Effective mass along ∇x from the ground state's density, in a hexagonal lattice with space group P6̄m2

In the infinite continuum, H = −∇² + (∇²√ρ)/√ρ has ground state √ρ, where

ρ = 1 − 0.2 C₁ − 0.25 C₂
C₁ = sin x − sin y − sin(x − y)
C₂ = [cos x + cos y + cos(x − y)] cos z

The coordinates are the phases of the reciprocal basis vectors, in which ∇² = ∂x² + ∂x∂y + ∂y² + 0.5∂z². For small k along ∇x the lowest band is φ|k|². Bound φ = m/m*, which is also a mean-field condensate's superfluid fraction at this density.

Bounds are rounded outwards (lower ones down, upper ones up). Percentages come from the printed numbers.

For periodic u, the state √ρ exp(iκ(x + u)) has energy κ²J, where J = ⟨ρ|∇(x + u)|²⟩ is a mean over the cell. The best u is exact to order κ², so φ = min J. Subdividing the cell proves 0.1 ≤ ρ ≤ 1.9, so φ ≥ 0.1. By Cauchy–Schwarz, any conserved current also gives a lower bound. A uniform one gives φ ≥ 1/⟨1/ρ⟩ ≥ 0.85. At fixed x, ρ averages to 1 − 0.2 sin x, so the best u(x) gives the harmonic mean of that, φ ≤ 0.980.

Any u has a residual r = ∇·ρ∇(x + u), and correcting it would lower J by exactly ⟨r (−∇·ρ∇)⁻¹ r⟩. Replacing ρ there by its extremes puts the minimum between J − R/0.1 and J − R/1.9, where R = ⟨r (−∇²)⁻¹ r⟩. These 21 waves are needed, with −∇²f = tf:

wave | t | mean square
f₁ = cos x | 1 | 1/2
f₂ = cos y + cos(x − y) | 1 | 1
f₃ = sin x cos z | 1.5 | 1/4
f₄ = sin y cos z + sin(x − y) cos z | 1.5 | 1/2
f₅ = cos z | 0.5 | 1/2
f₆ = sin x | 1 | 1/2
f₇ = sin y + sin(x − y) | 1 | 1
f₈ = cos x cos z | 1.5 | 1/4
f₉ = cos y cos z + cos(x − y) cos z | 1.5 | 1/2
f₁₀ = sin(2x − y) + sin(x + y) | 3 | 1
f₁₁ = sin x cos 2z | 3 | 1/4
f₁₂ = sin y cos 2z + sin(x − y) cos 2z | 3 | 1/2
f₁₃ = cos(2x − y) cos z + cos(x + y) cos z | 3.5 | 1/2
f₁₄ = cos(x − 2y) cos z | 3.5 | 1/4
f₁₅ = sin 2x | 4 | 1/2
f₁₆ = sin 2y + sin(2x − 2y) | 4 | 1
f₁₇ = cos 2x cos z | 4.5 | 1/4
f₁₈ = cos 2y cos z + cos(2x − 2y) cos z | 4.5 | 1/2
f₁₉ = sin(2x − y) cos 2z + sin(x + y) cos 2z | 5 | 1/2
f₂₀ = sin 2x cos 2z | 6 | 1/4
f₂₁ = sin 2y cos 2z + sin(2x − 2y) cos 2z | 6 | 1/2

∇x·∇C₁ = f₁ − 0.5 f₂ and ∇x·∇C₂ = −f₃ − 0.5 f₄. So u = 0 has r = −0.2 f₁ + 0.1 f₂ + 0.25 f₃ + 0.125 f₄ and R = 0.2²×(1/2)/1 + 0.1²×1/1 + 0.25²×(1/4)/1.5 + 0.125²×(1/2)/1.5 ≈ 0.045625, giving 0.543 ≤ φ ≤ 0.976, which gains nothing from below. Next vary u in f₁, f₂, f₃ and f₄.

−∇·(C₁∇f₁) = (1/4) f₇ − (3/4) f₁₀ + f₁₅
−∇·(C₂∇f₁) = (1/4) f₉ + (3/4) f₁₃ + f₁₇
−∇·(C₁∇f₂) = −(1/2) f₆ + (1/4) f₇ + (3/4) f₁₀ − f₁₆
−∇·(C₂∇f₂) = (1/2) f₈ + (1/4) f₉ + (3/4) f₁₃ + (3/2) f₁₄ + f₁₈
−∇·(C₁∇f₃) = (1/4) f₅ − (1/2) f₉ + f₁₃ − (5/4) f₁₇
−∇·(C₂∇f₃) = (1/8) f₇ + (3/8) f₁₀ + (3/8) f₁₂ + (1/2) f₁₅ + (5/8) f₁₉ + (3/4) f₂₀
−∇·(C₁∇f₄) = −(1/2) f₅ + f₈ + (1/2) f₉ − f₁₃ − 2 f₁₄ + (5/4) f₁₈
−∇·(C₂∇f₄) = (1/4) f₆ − (1/8) f₇ + (3/8) f₁₀ + (3/4) f₁₁ − (3/8) f₁₂ + (1/2) f₁₆ + (5/8) f₁₉ + (3/4) f₂₁

With coefficients c₁, c₂, c₃ and c₄, J = 1 + 0.2 c₁ − 0.2 c₂ − 0.125 c₃ − 0.125 c₄ + 0.5 c₁² + c₂² + 0.375 c₃² + 0.75 c₄². Near its minimum, u = −0.2 f₁ + 0.1 f₂ + 0.17 f₃ + 0.08 f₄ has J ≈ 0.9544 and
r = −0.005 f₃ + 0.005 f₄ + 0.0005 f₅ − 0.005 f₆ − 0.0021875 f₇ + 0.0285 f₈ − 0.01525 f₉ + 0.0684375 f₁₀ + 0.015 f₁₁ + 0.0084375 f₁₂ − 0.00075 f₁₃ + 0.0055 f₁₄ − 0.01875 f₁₅ − 0.01 f₁₆ − 0.0925 f₁₇ + 0.045 f₁₈ + 0.0390625 f₁₉ + 0.031875 f₂₀ + 0.015 f₂₁.
Then R ≈ 0.00282 (its largest parts being 55% from f₁₀, 17% from f₁₇ and 8.0% from f₁₈), so 0.926 ≤ φ ≤ 0.953. The best u has the symmetry of ∇x·∇ρ, and all such waves up to a cutoff give:

symmetrized waves in u | J ≤ | φ ≥ | φ ≤ | width/(1 − φ) | time
9 with t ≤ 1.5 | 0.955 | 0.927 | 0.953 | 53% | 1 ms
24 with t ≤ 4 | 0.953 | 0.940 | 0.952 | 24% | 8 ms
55 with t ≤ 7.5 | 0.95092 | 0.94997 | 0.95087 | 1.8% | 6 ms
125 with t ≤ 14 | 0.95078 | 0.95065 | 0.95078 | 0.26% | 44 ms
284 with t ≤ 25.5 | 0.950758 | 0.950741 | 0.950757 | 0.032% | 36 ms
631 with t ≤ 45.5 | 0.9507542 | 0.9507530 | 0.9507542 | 0.0024% | 62 ms

So 1.0517965 ≤ m*/m ≤ 1.0517979. Second order in ρ − 1 gives 1 − 0.045625, which is provably too high, by about 7.4% of 1 − φ. Along ∇z, φ lies in [0.9832, 0.9833], so that direction is lighter.

Changing the modulation gives:

ρ | second order | certified φ
1 − 0.1 C₁ − 0.125 C₂ | 0.9886 | [0.9884, 0.9885]
1 − 0.25 C₂ | 0.9844 | [0.9837, 0.9838]
1 − 0.2 C₁ | 0.9700 | [0.9688, 0.9689]